Ising square-lattice fragment of six spins with a mode that stretches one bond and shortens another

With Pauli matrices X, Y, Z, and no cut-off on the quanta, whose energy is the unit,
H = h + a†a + gV(a + a†), g = 0.6,
h = 0.25(X₁ + X₂ + X₃ + X₄ + X₅ + X₆) + 0.25(Z₁Z₂ + Z₂Z₃ + Z₂Z₆ + Z₃Z₄ + Z₄Z₅ + Z₄Z₆),
V = −Z₂Z₆ + Z₃Z₄.
Enclose the lowest energy E.

Bounds are rounded outwards (lower ones down, upper ones up). Gaps come from the printed numbers.

h has the lowest level −1.966. With |A|² = A†A, dropping |a + gV|² leaves h − 0.36V² ≥ −2.650, where
V² = 2 − 2Z₂Z₃Z₄Z₆.
The bound ignores the commutators
C = [h, V] = 0.5i(Y₂Z₆ + Z₂Y₆ − Y₃Z₄ − Z₃Y₄),
D = [V, C] = −X₂ − X₃ − X₄ − X₆,
C†C = 1 + 0.5(X₂X₆ + X₃X₄) − 0.5(Y₂Y₃Z₄Z₆ + Y₂Z₃Y₄Z₆ + Z₂Y₃Z₄Y₆ + Z₂Z₃Y₄Y₆).

Eigenstates have ⟨[H, Va]⟩ = ⟨(C − V)a − gV²⟩ = 0. Adding cg times this and its adjoint turns the square into |a + g(1 − c)V − gcC|², and leaves h − g²[(1 + c²)V² − c(1 − c)D + c²C†C]. Its lowest level, a lower bound on E for any c, is at least −2.567 at c = 0.1, −2.546 at 0.15, −2.537 at 0.2, −2.542 at 0.25 and −2.560 at 0.3 (near the best of eleven values tried, 20 ms in all). For c = 0.2 the operator is
h − 0.3744V² + 0.0576D − 0.0144C†C = −0.7632 + 0.25(X₁ + X₅) + 0.1924(X₂ + X₃ + X₄ + X₆) + 0.25(Z₁Z₂ + Z₂Z₃ + Z₂Z₆ + Z₃Z₄ + Z₄Z₅ + Z₄Z₆) − 0.0072(X₂X₆ + X₃X₄) + 0.0072(Y₂Y₃Z₄Z₆ + Y₂Z₃Y₄Z₆ + Z₂Y₃Z₄Y₆ + Z₂Z₃Y₄Y₆) + 0.7488Z₂Z₃Z₄Z₆.

The adiabatic bound works with the coordinate q = (a + a†)/2 instead. The zero-point energy of an oscillator of frequency κ gives a†a ≥ (1 − κ²)q² − (1 − κ)/2, and what is left can be minimized at each q. The lowest level of h + 1.2qV is concave in q, so it lies above its chords, and its slope is at most 2.4 in size. At q = 0, ±0.2, …, ±1.4 it is at least −1.966, −2.008, −2.167, −2.47, −2.861, −3.291, −3.739, −4.196. With κ = 0.2 the worst piece is −1.051 − 2.24q + 0.96q² − 0.4, at q ≈ 1.167, so E ≥ −2.758. A finer and wider grid gives −2.757 at κ = 0.2, and a coherent state at q = 1.1 gives E ≤ −2.302.

Ritz gives −2.146 with 1 quantum, −2.270 with 2, −2.378 with 4 and −2.396310 with 8. From below, E ≥ x if every 64×64 pivot Fₙ = h + n − x − (n + 1)g²VFₙ₊₁⁻¹V is positive, where a completed square shows Fₙ ≥ n/2 for large n. With that and Ritz at 19 quanta, E is in [−2.3963533, −2.3963532] (0.1 s). Relative to the shift from h's level (≈ 0.430) the gaps are 59% (square), 33% (commutator) and 84% (adiabatic).

uncertified means | h | V² | D | C†C
lowest level at c = 0 | −1.60 | 2.91 | 3.06 | 0.94
at c = 0.2 | −1.52 | 3.11 | 2.77 | 0.79
Ritz state, with ⟨a†a⟩ ≈ 0.88 | −1.31 | 3.19 | 1.92 | 1.71

As g varies, with the lower bounds on the left:
g | square | commutator (c) | adiabatic (κ) | E | coherent state
0.15 | −1.987 | −1.980 (0.25) | −1.991 (0.95) | [−1.975, −1.974] | −1.965
0.3 | −2.063 | −2.033 (0.25) | −2.066 (0.8) | [−2.008, −2.007] | −1.965
0.45 | −2.252 | −2.176 (0.25) | −2.242 (0.45) | [−2.098, −2.097] | −1.965
0.6 | −2.650 | −2.537 (0.2) | −2.757 (0.2) | [−2.397, −2.396] | −2.302
0.9 | −4.192 | −4.107 (0.1) | −4.496 (0.1) | [−4.020, −4.019] | −4.012
1.2 | −6.607 | −6.556 (0.05) | −6.994 (0.05) | [−6.506, −6.505] | −6.504